Ground-state bootstrap of three coupled Kerr oscillators

Bosonic modes a, b and c have, with no cut-off on the number of quanta,
  H = a†²a² − 3a†a + b†²b² − 3b†b + c†²c² − 3c†c + (a†b† + ab) + (b†c† + bc) + (a†c† + ac).
Bound its lowest eigenvalue E₀ on both sides.

Bounds, including derived ones, are rounded outwards (lower ones down, upper ones up). Widths and growth factors come from the printed numbers.

Means are taken in a ground state, averaged over (a, b, c) → (−a, −b, −c), (b, c) → (c, b), (a, b) → (b, a) and complex conjugation, so they are real. The equations of motion are
  [a, H] = 2a†a² − 3a + b† + c†
  [b, H] = 2b†b² + a† − 3b + c†
  [c, H] = 2c†c² + a† + b† − 3c
Stationarity, ⟨[O, H]⟩ = 0, gives
  O = a²: 4⟨a†a³⟩ − 4⟨a²⟩ + 2⟨b†a⟩ + 2⟨c†a⟩ = 0
  O = ab: 2⟨a†a²b⟩ + 2⟨b†ab²⟩ + ⟨a†a⟩ − 6⟨ab⟩ + ⟨c†a⟩ + ⟨b†b⟩ + ⟨c†b⟩ + 1 = 0
  O = bc: 2⟨b†b²c⟩ + 2⟨c†bc²⟩ + ⟨b†a⟩ + ⟨c†a⟩ + ⟨b†b⟩ − 6⟨bc⟩ + ⟨c†c⟩ + 1 = 0
  O = ac: 2⟨a†a²c⟩ + 2⟨c†ac²⟩ + ⟨a†a⟩ + ⟨b†a⟩ − 6⟨ac⟩ + ⟨c†b⟩ + ⟨c†c⟩ + 1 = 0
No operator lowers the ground energy, so ⟨O†[H, O]⟩ ≥ 0:
  O = a: −2⟨a†²a²⟩ + 3⟨a†a⟩ − ⟨ab⟩ − ⟨ac⟩ ≥ 0
  O = a†: 2⟨a†²a²⟩ + ⟨a†a⟩ + ⟨ab⟩ + ⟨ac⟩ − 3 ≥ 0
  O = a†a: −⟨ab⟩ − ⟨ac⟩ ≥ 0
  O = a†b: 2⟨a†²b†a²b⟩ − 2⟨a†b†²ab²⟩ − ⟨a†a²b⟩ + 4⟨a†b†ab⟩ − ⟨a†abc⟩ + ⟨b†ab²⟩ + ⟨b†abc⟩ − 2⟨b†²b²⟩ − 2⟨ab⟩ − ⟨bc⟩ ≥ 0

By themselves, squares O†O with O above degree 2 add nothing, since their leading terms can't cancel. They count in the rows that impose both ⟨O†O⟩ ≥ 0 and ⟨O†[H, O]⟩ ≥ 0. The table has the least and greatest ⟨H⟩ that the constraints allow, for all O up to a degree, from exactly checked semidefinite duals. The width between them is relative to 4.01, the best upper bound's gain over the best coherent state, whose energy is about −18.75.

constraints | free moments | lower | upper | width | seconds
squares only | 20 | −23.00 | none | — | 0.05
both, degree 2 | 33 | −22.98 | −8.46 | 3.6 | 0.1
both, degree 3 | 105 | −22.800 | −19.88 | 0.73 | 2
both, degree 4 | 254 | −22.76277 | −22.666 | 0.024 | 74

A trial state with 18 oscillator states a mode gives E₀ ≤ −22.76188. With constraints left out at degree 3, each bound's distance from the opposite end of the best interval, [−22.76277, −22.76188], grows by the factor in brackets:

restriction | lower | upper
O above degree 2 only annihilates | −22.98 (×5.7) | −8.46 (×5.0)
O above degree 2 has at most one creation operator | −22.90 (×3.6) | −9.37 (×4.6)
no O above degree 2 mixes modes | −22.98 (×5.7) | −12.50 (×3.6)
⟨O†[H, O]⟩ ≥ 0 only to degree 2, stationarity kept | −22.87 (×2.8) | −10.47 (×4.3)
⟨O†O⟩ only to degree 2 | −22.95 (×4.9) | −18.81 (×1.4)

With ⟨H⟩ at most the trial state's energy, the constraints bound other means, beside uncertified values.

mean of | certified at degree 3 | an optimum with squares only
a†a | [2.799, 2.827] | 2.82
a†²a² | [6.03, 6.18] | 6.06
a†² + a² | [−3.83, −3.68] | −3.69
a†b + b†a | [4.53, 4.67] | 4.53
a†b† + ab | [−5.296, −5.217] | −5.25
a†b†ab | [8.12, 8.28] | 8.27

The best coherent state, rounded to a = −1.6i, b = −1.6i and c = −1.6i, gives E₀ ≤ −18.739. The ratio ⟨a†²a²⟩/⟨a†a⟩² is in [0.754, 0.789], so the number distribution is narrower than Poisson's. The covariance of a†a and b†b is positive, in [0.12, 0.45].